Casimir bounds for Fe₈ as an open chain of 8

All 8 sites are Fe³⁺ (s = 5/2). H = Σ J Sᵢ·Sⱼ over 7 bonds (model values, cm⁻¹):
J = 20 on 2–3, 3–4, 4–5, 5–6, 6–7
J = 10 on 1–2, 7–8
Bound E₀, the lowest of its 1,679,616 energies, by splitting H into solvable pieces.

Bounds are rounded outwards (lower ones down, upper ones up). Gaps, the slack and its shares come from the printed numbers.

If H is a sum of pieces, E₀ is at least the sum of their lowest eigenvalues. S(A) sums the spins on the sites A, so S(A)² = Σ s(s+1) + 2Σ Sᵢ·Sⱼ. Two such spins of sizes a and b, coupled to c (written a ⊗ b → c), have S(A)·S(B) = [c(c+1) − a(a+1) − b(b+1)]/2. Images are under (1 8)(2 7)(3 6)(4 5).

Minimizing each bond, E₀ ≥ −2×10×(5/2)×(5/2 + 1) − 5×20×(5/2)×(5/2 + 1) = −1050. That would need S₂·S(1,3) = −2×8.75 = −17.5, below its minimum −15.

A star is a site with some of its neighbours. A linear program shares the couplings among stars:
  10 S₂·S(1,3) ≥ −10×(5/2)×(5 + 1) = −150; likewise S₇·S(6,8)
  10 S₃·S(2,4) ≥ −10×(5/2)×(5 + 1) = −150; likewise S₆·S(5,7)
  10 S₄·S(3,5) ≥ −10×(5/2)×(5 + 1) = −150; likewise S₅·S(4,6)
Pairs in several pieces get their full J: 2×10 = 20 on 2–3, 3–4, 4–5 (and pairs equivalent by symmetry). So E₀ ≥ −2×150 − 2×150 − 2×150 = −900.

Any state's mean energy bounds E₀ from above. A collinear state with 2, 4, 6, 8 down satisfies every bond and gives −5×125 − 2×62.5 = −750. In a coupled state Sᵢ acts as gᵢS(A) (projection theorem), with g = 1 at first. Joining A to B adds the energy K times the product S(A)·S(B), where K = Σ J gᵢgⱼ over the bonds between them:
  Align S(1,3) to 5: g = 1/2.
  Align S(6,8) to 5: g = 1/2.
  S(1,3) with S₂, 5 ⊗ 5/2 → 5/2: product (8.75 − 30 − 8.75)/2 = −15, K = 10×(1/2) + 20×(1/2) = 15, energy −225; g scales by (30 − 15)/8.75 = 12/7 and −5/7.
  S(1,2,3) with S₅, 5/2 ⊗ 5/2 → 5: product (30 − 8.75 − 8.75)/2 = 6.25, K = 0, energy 0; g scales by 1/2 and 1/2.
  S(6,8) with S₇, 5 ⊗ 5/2 → 5/2: product (8.75 − 30 − 8.75)/2 = −15, K = 20×(1/2) + 10×(1/2) = 15, energy −225; g scales by (30 − 15)/8.75 = 12/7 and −5/7.
  S₄ with S(6,7,8), 5/2 ⊗ 5/2 → 5: product (30 − 8.75 − 8.75)/2 = 6.25, K = 0, energy 0; g scales by 1/2 and 1/2.
  S(1,2,3,5) with S(4,6,7,8), 5 ⊗ 5 → 0: product (0 − 30 − 30)/2 = −30, K = 2×20×(3/7)×(1/2) + 20×(1/2)×(1/2) = 95/7, energy −2850/7.
So E₀ ≤ −2×225 − 2850/7 = −6000/7, with S = 0.

method | certified E₀ | relative gap to −874.08
7 bonds | ≥ −1050.00 | 20%
+ 6 stars | ≥ −900.00 | 3.0%
+ mixtures of S(A)², S(B)², S(A)·S(B) (0.1 s) | ≥ −900.00 | 3.0%
SDP, ⟨O†O⟩ ≥ 0 for O linear in the spins (16 moments, <0.1 s) | ≥ −1050.01 | 20%
SDP, O quadratic (230 moments, 0.2 s) | ≥ −876.07 | 0.23%
collinear | ≤ −750.00 | 14%
coupled | ≤ −857.14 | 1.9%
matrix-product state (73 multiplets kept, S = 0, 0.8 s) | ≤ −874.08 | 0

Uncertified ⟨Sᵢ·Sⱼ⟩, averaged over images, in the matrix-product state (coupled state in brackets): −7.46 (−7.50) on 1–2, −7.33 (−7.50) on 2–3, −7.21 (−6.43) on 3–4, −7.18 (−7.50) on 4–5. The last split's slack, −874.08 + 900 = 25.92, divides among its pieces by how far their means in that state (from unrounded correlations) exceed their minima:
piece | mean | minimum | share with images
10 S₄·S(3,5) | −143.8 | −150 | 48%
10 S₃·S(2,4) | −145.36 | −150 | 36%
10 S₂·S(1,3) | −147.9 | −150 | 16%